The lowest band of a two-dimensional electron in a reversing magnetic field

H = −∂²/∂x² + (−i∂/∂y − A(x))² + V(x) acts in the continuum plane. The field B = A′ is 2 for x < 0, −1 for 0 < x < 2, 0 for 2 < x < 4 and 1 for x > 4, and A(0) = 0. V is −0.5 for 0 < x < 2 and −0.5 for 2 < x < 4, and otherwise 0. Enclose E, the bottom of the spectrum.

Bounds are rounded outwards (lower ones down, upper ones up), and the least values of G and the parabolas' minima are rounded down. Gaps come from the printed numbers.

Here A = 2x, −x, −2 and x − 6 in turn. For ψ = e^(iky)f(x), the potential for f is (A − k)² + V, with lowest level E(k). The commutator of the two velocities gives H ≥ B + V ≥ −1.5. Keeping some kinetic energy, H ≥ −0.9975∂²/∂x² − 0.05B + V, a potential with steps −0.1, −0.45, −0.5 and −0.05 whose spectrum starts above −0.299.

From above, take f = 6x − x² on 0 < x < 6, and 0 elsewhere.
x | ∫f² | ∫f′² | ∫Af² | ∫A²f²
0 to 2 | 272/5 | 104/3 | −1168/15 | 4224/35
2 to 4 | 752/5 | 8/3 | −1504/5 | 3008/5
4 to 6 | 272/5 | 104/3 | −1168/15 | 4224/35
The best k is ⟨A⟩ ≈ −1.7613, with energy 0.2778 + 3.2522 − 3.1022 − 0.3951 (the last from V), so E ≤ 0.033.

At k = −1.8, for any continuous F, expanding ∫(f′ + Ff)² ≥ 0 bounds E(k) by the least of G = F′ − F² + (A + 1.8)² + V.
x | F | G | least
below 0 | −0.2 + 0.8x | 4 + 7.52x + 3.36x² | −0.208
0 to 0.5 | −0.2 − 0.92x | 1.78 − 3.968x + 0.1536x² | −0.166
0.5 to 1 | −0.7 + 0.08x | 2.33 − 3.488x + 0.9936x² | −0.165
1 to 1.5 | −1.02 + 0.4x | 2.0996 − 2.784x + 0.84x² | −0.187
1.5 to 2 | −1.02 + 0.4x | 2.0996 − 2.784x + 0.84x² | −0.208
2 to 2.5 | −0.86 + 0.32x | −0.8796 + 0.5504x − 0.1024x² | −0.189
2.5 to 3 | −0.76 + 0.28x | −0.7576 + 0.4256x − 0.0784x² | −0.187
3 to 3.5 | −0.88 + 0.32x | −0.9144 + 0.5632x − 0.1024x² | −0.198
3.5 to 4 | −1.58 + 0.52x | −2.4364 + 1.6432x − 0.2704x² | −0.190
4 to 4.5 | 0.18 + 0.08x | 17.6876 − 8.4288x + 0.9936x² | −0.188
above 4.5 | −3.06 + 0.8x | 9.0764 − 3.504x + 0.36x² | 0.550
So E(−1.8) ≥ −0.208, against an uncertified estimate of −0.070.

Outside −6 ≤ k ≤ 4, |A − k| ≥ 4 for 0 ≤ x ≤ 4. Any zero of A − k then has 2.5 magnetic lengths of uniform field on each side. Cut out with Neumann ends, that oscillator starts above 0.98|B|, and the potential is higher everywhere else, so E(k) ≥ 0.98. In between, E(k) − k² is a minimum of functions linear in k, so it's concave and lies above its chords. Fine step potentials bound E(k) at each node:
k | E(k) ≥ | parabola below E back to the last node (rounded) | its minimum
−6 | 1.999 | – | –
−4.4 | 1.999 | k² + 10.4000k + 28.3990 | 1.359 at −5.20
−3 | 1.145 | k² + 6.7900k + 12.5150 | 0.988 at −3.40
−2 | −0.047 | k² + 3.8080k + 3.5690 | −0.047 at −2
−1.8 | −0.071 | k² + 3.6800k + 3.3130 | −0.073 at −1.84
−1.6 | −0.033 | k² + 3.5900k + 3.1510 | −0.072 at −1.80
−1 | 0.255 | k² + 3.0800k + 2.3350 | −0.037 at −1.54
−0.2 | 0.747 | k² + 1.8150k + 1.0700 | 0.246 at −0.91
1 | 0.999 | k² − 0.5900k + 0.5890 | 0.501 at 0.30
2.5 | 0.999 | k² − 3.5000k + 3.4990 | 0.436 at 1.75
4 | 0.999 | k² − 6.5000k + 10.9990 | 0.436 at 3.25
The weakest stretch, −2 to −1.8, gives E ≥ −0.073.

Finite elements at k = −1.828 give E ≤ −0.070729. Adding nodes where the bound is weakest, with each E(k) bounded to five places:
nodes | weakest k | lower | gap/max abs(B) | seconds
2 | −0.95 | −24 | 12 | 0.8
4 | −3.33 | −5.2 | 2.6 | 1
7 | −0.19 | −0.41 | 0.17 | 3
11 | −1.84 | −0.0719 | 5.9e-4 | 4
13 | −1.82 | −0.070777 | 2.4e-5 | 5
With 13 nodes, the parabolas stay above the unrounded upper bound outside [−1.84, −1.8], so any minimizing k lies there.

At k = −1.828, ⟨x⟩ ≈ 2.75, ⟨(A − k)²⟩ ≈ 0.117 and E″ ≈ 1.6, and the regions hold 0.0032, 0.2272, 0.6633 and 0.1063 of the state (uncertified). The band dips at least 1.070 below the bulk Landau level 1.